Covering a molecule with small reduced density matrices: one Ge–C σ bond and three Ge–H σ bonds of methylgermane with its Ge–H8 bond stretched to 2.25 Å

Methylgermane (CH₆Ge, SMILES C[GeH3]), with its Ge–H8 bond stretched from 1.49 to 2.25 Å. Bond lengths in Å: C–Ge 1.96; Ge–H6, Ge–H7 1.49. We keep 8 electrons in 8 localized RHF/def2-SVP orbitals, and freeze the other 36. Filled in the mean field: 1 = σ(C–Ge), 2 = σ(Ge–H6), 3 = σ(Ge–H7), 4 = σ(Ge–H8). Empty: 5 = σ*(C–Ge), 6 = σ*(Ge–H6), 7 = σ*(Ge–H7), 8 = σ*(Ge–H8).

H = Σ h_pq E_pq + ½ Σ (pq|rs)(E_pq E_rs − δ_qr E_ps), where E_pq = a_p†a_q + b_p†b_q, and a and b annihilate up and down electrons. Our bounds are for this finite model, defined by these rounded integrals, with h_pq = h_qp, (pq|rs) = (qp|rs) = (rs|pq) and all others zero. Repulsion integrals under 15 were replaced by their mean field. All energies are in millihartree.
h11 = −2671, h22 = −2671, h33 = −2671, h44 = −2195, h55 = −2038, h66 = −2077, h77 = −2077, h88 = −2097, h12 = −73, h13 = −73, h14 = −41, h15 = 166, h16 = −72, h17 = −72, h18 = −35, h23 = −81, h24 = −44, h25 = 65, h26 = −132, h27 = −73, h28 = −52, h34 = −44, h35 = 65, h36 = −73, h37 = −132, h38 = −52, h45 = 58, h46 = −69, h47 = −69, h48 = −261, h56 = 25, h57 = 25, h58 = −12, h67 = −59, h68 = −6, h78 = −6
(11|11) = 574, (11|22) = 264, (11|33) = 264, (11|44) = 223, (11|55) = 461, (11|66) = 286, (11|77) = 286, (11|88) = 268, (22|22) = 578, (22|33) = 269, (22|44) = 228, (22|55) = 282, (22|66) = 486, (22|77) = 288, (22|88) = 269, (33|33) = 578, (33|44) = 228, (33|55) = 282, (33|66) = 288, (33|77) = 486, (33|88) = 269, (44|44) = 448, (44|55) = 236, (44|66) = 243, (44|77) = 243, (44|88) = 398, (55|55) = 419, (55|66) = 293, (55|77) = 293, (55|88) = 272, (66|66) = 454, (66|77) = 299, (66|88) = 277, (77|77) = 454, (77|88) = 277, (88|88) = 393
(15|15) = 104, (25|25) = 16, (26|26) = 112, (27|27) = 16, (28|28) = 16, (35|35) = 16, (36|36) = 16, (37|37) = 112, (38|38) = 16, (48|48) = 117, (56|56) = 20, (57|57) = 20, (58|58) = 17, (67|67) = 19, (68|68) = 18, (78|78) = 18
(11|15) = 70, (11|18) = −17, (11|25) = −33, (11|26) = 40, (11|35) = −33, (11|37) = 40, (11|45) = −29, (11|48) = 55, (11|56) = −30, (11|57) = −30, (11|58) = −19, (11|67) = −18, (11|68) = −16, (11|78) = −16, (22|15) = −43, (22|16) = 36, (22|26) = −83, (22|36) = 37, (22|37) = 39, (22|46) = 34, (22|48) = 55, (22|57) = 22, (22|58) = 18, (22|67) = 23, (22|78) = −19, (33|15) = −43, (33|17) = 36, (33|26) = 39, (33|27) = 37, (33|37) = −83, (33|47) = 34, (33|48) = 55, (33|56) = 22, (33|58) = 18, (33|67) = 23, (33|68) = −19, (44|15) = −32, (44|18) = 26, (44|26) = 29, (44|28) = 26, (44|37) = 29, (44|38) = 26, (44|48) = −71, (44|68) = 21, (44|78) = 21, (55|15) = 52, (55|25) = −18, (55|26) = 37, (55|35) = −18, (55|37) = 37, (55|45) = −17, (55|48) = 54, (55|56) = −16, (55|57) = −16, (66|15) = −40, (66|16) = 25, (66|26) = −68, (66|36) = 24, (66|37) = 37, (66|46) = 25, (66|48) = 55, (77|15) = −40, (77|17) = 25, (77|26) = 37, (77|27) = 24, (77|37) = −68, (77|47) = 25, (77|48) = 55, (88|15) = −36, (88|18) = 17, (88|26) = 34, (88|28) = 16, (88|37) = 34, (88|38) = 16, (88|48) = −40

We want to raise a lower bound on the energy E of the lowest singlet by treating small clusters of orbitals exactly. Which clusters should they be, and how much does it matter that they agree where they overlap? The variational 2-RDM (two-electron reduced density matrix) lower bound, or bootstrap, is a semidefinite program. Its unknowns are the one- and two-body moments (expectation values), and it minimizes ⟨H⟩ under conditions that the true state meets. The moments that it finds, the minimizer, need not be those of any state. They can be taken real, and averaged over spin rotations. We start with the sum rules ⟨N⟩ = 8, ⟨E_pq N⟩ = 8⟨E_pq⟩ and ⟨S²⟩ = 0, and with ⟨O†O⟩ ≥ 0 for every O that removes two electrons (the P condition), adds two (Q) or moves one (G). At each step we try several further conditions, and keep the cheapest that gains at least half as much as the best.

For orbital 1, say, α1 = a1†a1, β1 = b1†b1, α1′ = 1 − α1, n1 = E11, and m1 = 2 − n1. A configuration lists the number of electrons in each orbital. The upper bound comes from a truncated configuration-interaction (CI) trial state, here multireference CISD (up to two electrons moved from 22220000 or 22200002), at −12387.948. Its main configurations, with their weights rounded down, are 22220000 93.3%, 22200002 4.0%, 20220200 0.73%, 22020020 0.73%, 02222000 0.66%, 22210001 0.07%. We build several such states with the help of full CI, which is affordable here, and pick one with a small error. Full CI also guides the search, by showing how much is left to gain. Numbers are computed in floating point unless they are called proved. Proved bounds are rounded outwards. Unproved energies and gains can be off by 1 in their last digit, as we round them so that they add up. Working uses the printed numbers, an expectation value given without working uses the unrounded moments, and a 0 may be a small number rounded.

Step 1. P, Q and G give −12393.750, which leaves a gap of 5.802. We show a few of the moments, rounded, in units of 10⁻⁴. We mostly pick ones that differ a lot from the trial state's, or that a test below depends on.
moment | meaning | trial state | minimizer
m1m4 | holes in σ(C–Ge) times holes in σ(Ge–H8) | 14 | 300
m1n5 | holes in σ(C–Ge) times electrons in σ*(C–Ge) | 280 | 402
m1n8 | holes in σ(C–Ge) times electrons in σ*(Ge–H8) | 17 | 294
n5n6 | electrons in σ*(C–Ge) times electrons in σ*(Ge–H6) | 0 | 230
n5n7 | electrons in σ*(C–Ge) times electrons in σ*(Ge–H7) | 0 | 230
E51² | a pair from σ(C–Ge) to σ*(C–Ge) | −1639 | −1972
E62² | a pair from σ(Ge–H6) to σ*(Ge–H6) | −1726 | −2011
Against the trial state, the minimizer changes the terms of H that move no electrons by +12.21. Among the others, it saves most on moving a pair from σ(C–Ge) to σ*(C–Ge) (−3.46), then a pair from σ(Ge–H6) to σ*(Ge–H6) (−3.19), then a pair from σ(Ge–H7) to σ*(Ge–H7) (−3.19).
With K = n5 + n6 + n7 + n8 electrons excited, ⟨K(K − 1)⟩/⟨K⟩ would be 1 for double excitations alone. It is 1.05 in the trial state and 2.70 in the minimizer, whose excitations come in larger bunches.

Erdahl's T1 condition is ⟨O†O + OO†⟩ ≥ 0 for any sum O of products of three annihilators. The three-body terms cancel. T2 is like T1, but for products of a creator followed by two annihilators. The negative eigenvalues of the whole T1 matrix, over spin orbitals, add up to −3654 in those units, with most weight on products of the orbitals 158 (3%), 458 (3%), 236 (3%) and 237 (3%). Those of T2 add up to −16745, led by 4†18 (2%), 5†16 (2%), 5†17 (2%) and 6†25 (1%).

To find the numbered tests, we scan thousands of simple inequalities at the minimizer, and pick a few that it breaks, favouring short ones with a large estimated gain.

(1) X = α5 + α8 − α1′ takes integer values, so X(X − 1) ≥ 0.
⟨½X(X − 1)⟩ = ⟨α1′ − α1′α5 − α1′α8 + α5α8⟩ = 104 − 100 − 74 + 56 = −14, which is impossible. The trial state gives 0.7.

We can ask that a few orbitals have a positive reduced density matrix, with only the electron numbers and spins that the other orbitals can complete. Its higher moments are new unknowns, shared with any other condition on those orbitals.
A condition's cost is its number of Lagrange multipliers: one for an equation or inequality, and r(r + 1)/2 for each spin block with r rows, which makes 6304 for P, Q and G. Its least eigenvalue is that of its matrix at the current minimizer, in the moments' units, with a row for each distinct product of operators. Its gain is the rise in the bound when we add it and solve again. A density matrix has a row for each allowed state. Higher moments are chosen to make the least eigenvalue as large as possible, even where kept conditions share them.
We rank the small sets of orbitals by an estimate of their gain, and try the leading ones and a few others.
condition | cost | least eigenvalue | gain
density matrix of {1,5,7} | 105 | −4.7 | 0.692
density matrix of {1,5,8} | 105 | −2.8 | 0.436
density matrix of {4,6,7} | 105 | −0.34 | 0.006
density matrix of {5,6,7} | 105 | −2.5 | 0.515
density matrix of {6,7,8} | 105 | −3.2 | 0.506
We keep the density matrix of {1,5,7}, and the gap falls to 5.110.

T2′ extends T2 by letting each of its two squares add its own single annihilators, on any of the same orbitals, to O. Braces limit O to some orbitals. Doublet or quartet limits O to that spin. Occupation probabilities are only the diagonal of a density matrix: each pattern of up and down electrons on the orbitals gets a nonnegative probability. Three-positivity is ⟨O†O⟩ ≥ 0 for every O with terms of degree one and three, with the three-body moments as new unknowns.
How much of that density matrix was needed? Each of these follows from it, and is tried in its place.
condition | cost | least eigenvalue | gain | part of its gain
occupation probabilities of {1,5,7} | 36 | 0.06 | 0.000 | 0%
T1 on {1,5,7} | 37 | 0.33 | 0.000 | 0%
quartet T2 on {1,5,7} | 45 | −16 | 0.078 | 11%
density matrices of {1,5}, {1,7} and {5,7} | 45 | −0.43 | 0.002 | under 1%
T2′ on {1,5,7} | 606 | −55 | 0.385 | 56%
T1 on {1,5,7} plus T2′ on {1,5,7} | 643 | – | 0.385 | 56%
three-positivity on {1,5,7} | 1094 | −38 | 0.689 | over 99%

Step 2.
moment | meaning | trial state | minimizer
m1m4 | holes in σ(C–Ge) times holes in σ(Ge–H8) | 14 | 323
m1n8 | holes in σ(C–Ge) times electrons in σ*(Ge–H8) | 17 | 336
E51² | a pair from σ(C–Ge) to σ*(C–Ge) | −1639 | −1927
E62² | a pair from σ(Ge–H6) to σ*(Ge–H6) | −1726 | −1994
E84² | a pair from σ(Ge–H8) to σ*(Ge–H8) | −3977 | −4045
⟨K(K − 1)⟩/⟨K⟩ is 2.62, against 1.05 in the trial state.

(2) This tests the amplitude for moving a pair from σ(Ge–H8) to σ*(Ge–H8) with the T1 operators u = a1a8b8 and v = a1a4b4, writing (u,v) for ⟨u†v + vu†⟩.
(u,u) = ⟨α1α8β8 + α1′α8′β8′⟩ = ⟨α1′ − α1′α8 − α1′β8 + α8β8⟩ = 103 − 85 − 83 + 446 = 381
(v,v) = ⟨α1α4β4 + α1′α4′β4′⟩ = ⟨1 − α1′ − α4′ − β4′ + α1′α4′ + α1′β4′ + α4′β4′⟩ = 10000 − 103 − 461 − 461 + 79 + 82 + 443 = 9579
(u,v) = ⟨a8†b8†b4a4⟩ = −2022
For O = 5u + v, (O,O) = 25(381) + 9579 + 10(−2022) = −1116, which is impossible. The trial state gives 1770.

An independent density matrix keeps its higher moments to itself, which matters only if it has two or more orbitals in common with another.
condition | cost | least eigenvalue | gain if independent | gain
density matrix of {1,4,5} | 105 | −3.2 | 0.417 | 0.426
density matrix of {1,4,8} | 105 | −5.7 | – | 0.261
density matrix of {4,7,8} | 105 | −5.1 | – | 0.197
density matrix of {5,6,7} | 105 | −2.0 | 0.276 | 0.300
density matrix of {6,7,8} | 105 | −2.9 | – | 0.327
We keep the density matrix of {1,4,5}, and the gap falls to 4.684.

Step 3.
moment | meaning | trial state | minimizer
m3m4 | holes in σ(Ge–H7) times holes in σ(Ge–H8) | 16 | 303
m3n8 | holes in σ(Ge–H7) times electrons in σ*(Ge–H8) | 23 | 319
m4n7 | holes in σ(Ge–H8) times electrons in σ*(Ge–H7) | 28 | 312
E62² | a pair from σ(Ge–H6) to σ*(Ge–H6) | −1726 | −1984
E84² | a pair from σ(Ge–H8) to σ*(Ge–H8) | −3977 | −4049
⟨K(K − 1)⟩/⟨K⟩ is 2.41, against 1.05 in the trial state.

The negative eigenvalues of T1 add up to −2894, led by 156 (4%), 248 (3%), 367 (3%) and 388 (3%). Those of T2 add up to −14155, led by 8†47 (3%), 4†38 (3%), 4†28 (2%) and 8†46 (2%).

(3) This tests the amplitude for moving a pair from σ(Ge–H8) to σ*(Ge–H8) with the T1 operators u = a4b4a7 and v = a7a8b8.
(u,u) = ⟨α4β4α7 + α4′β4′α7′⟩ = ⟨α7 + α4′β4′ − α4′α7 − β4′α7⟩ = 107 + 445 − 79 − 77 = 396
(v,v) = ⟨α7α8β8 + α7′α8′β8′⟩ = ⟨1 − α7 − α8 − β8 + α7α8 + α7β8 + α8β8⟩ = 10000 − 107 − 466 − 466 + 73 + 78 + 448 = 9560
(u,v) = ⟨a8†b8†b4a4⟩ = −2024
For O = 5u + v, (O,O) = 25(396) + 9560 + 10(−2024) = −780, which is impossible. The trial state gives 2008.

condition | cost | least eigenvalue | gain if independent | gain
density matrix of {2,5,6} | 105 | −3.2 | – | 0.404
density matrix of {2,7,8} | 105 | −2.3 | – | 0.159
density matrix of {4,7,8} | 105 | −5.7 | – | 0.243
density matrix of {5,6,7} | 105 | −1.7 | 0.185 | 0.210
density matrix of {5,6,8} | 105 | −3.5 | – | 0.293
density matrix of {6,7,8} | 105 | −2.7 | – | 0.301
We keep the density matrix of {2,5,6}, and the gap falls to 4.280.

Step 4.
moment | meaning | trial state | minimizer
m2n8 | holes in σ(Ge–H6) times electrons in σ*(Ge–H8) | 23 | 334
m3n8 | holes in σ(Ge–H7) times electrons in σ*(Ge–H8) | 23 | 314
n6n8 | electrons in σ*(Ge–H6) times electrons in σ*(Ge–H8) | 20 | 309
E62² | a pair from σ(Ge–H6) to σ*(Ge–H6) | −1726 | −1947
E73² | a pair from σ(Ge–H7) to σ*(Ge–H7) | −1726 | −1946
Against the trial state, the minimizer changes the terms of H that move no electrons by +10.78. Among the others, it saves most on moving a pair from σ(Ge–H6) to σ*(Ge–H6) (−2.47), then a pair from σ(Ge–H7) to σ*(Ge–H7) (−2.47), then a pair from σ(C–Ge) to σ*(C–Ge) (−1.80).
⟨K(K − 1)⟩/⟨K⟩ is 2.29, against 1.05 in the trial state.

condition | cost | least eigenvalue | gain if independent | gain
density matrix of {3,4,7} | 105 | −3.0 | – | 0.368
density matrix of {4,6,8} | 105 | −5.8 | – | 0.258
density matrix of {4,7,8} | 105 | −5.7 | – | 0.236
density matrix of {5,6,8} | 105 | −2.3 | 0.162 | 0.225
density matrix of {6,7,8} | 105 | −2.9 | – | 0.256
We keep the density matrix of {3,4,7}, and the gap falls to 3.912.

Step 5.
moment | meaning | trial state | minimizer
m2n8 | holes in σ(Ge–H6) times electrons in σ*(Ge–H8) | 23 | 338
m3n5 | holes in σ(Ge–H7) times electrons in σ*(C–Ge) | 4 | 88
m3n7 | holes in σ(Ge–H7) times electrons in σ*(Ge–H7) | 310 | 378
n6n8 | electrons in σ*(Ge–H6) times electrons in σ*(Ge–H8) | 20 | 324
E62² | a pair from σ(Ge–H6) to σ*(Ge–H6) | −1726 | −1954
⟨K(K − 1)⟩/⟨K⟩ is 2.01, against 1.05 in the trial state.

The negative eigenvalues of T1 add up to −2226, led by 278 (6%), 156 (5%), 288 (5%) and 248 (4%). Those of T2 add up to −10600, led by 8†46 (4%), 4†28 (4%), 6†27 (2%) and 6†78 (2%).

(4) X = β5 + β7 − α3′ takes integer values, so X(X − 1) ≥ 0.
⟨½X(X − 1)⟩ = ⟨α3′ − α3′β5 − α3′β7 + β5β7⟩ = 104 − 22 − 95 + 9 = −4, which is impossible. The trial state gives 3.6.

condition | cost | least eigenvalue | gain if independent | gain
density matrix of {1,4,8} | 105 | −0.38 | 0.012 | 0.025
density matrix of {2,4,6} | 105 | −3.0 | 0.374 | 0.381
density matrix of {3,5,7} | 105 | −0.36 | 0.030 | 0.055
density matrix of {4,6,8} | 105 | −6.0 | – | 0.289
density matrix of {6,7,8} | 105 | −3.2 | – | 0.278
We keep the density matrix of {2,4,6}, and the gap falls to 3.531.

These five additions cost 525. Leaving out each addition in turn would lose 0.519, 0.513, 0.347, 0.409 and 0.381. For comparison, P, Q and G would leave 1.774 with all of T1 at a cost of 15792, or 0.622 with all of T2′ at a cost of 164856.

For the conditions that we kept, the Lagrange multipliers write H as a constant plus terms with nonnegative expectation values (a sum-of-squares certificate, too long to print). Rounding them and the trial state, checking in exact arithmetic and rounding the result outwards proves −12391.480 ≤ E ≤ −12387.948.
Evaluating the certificate in the trial state shows where the remaining gap is, rounded so as to add up: 0.353 in P, 0.653 in Q, 1.825 in G, 0.166 in the density matrix of {1,5,7}, 0.108 in the density matrix of {1,4,5}, 0.160 in the density matrix of {2,5,6}, 0.132 in the density matrix of {3,4,7} and 0.134 in the density matrix of {2,4,6}. Full CI gives −12388.524, so 0.576 of the gap is the trial state's own error.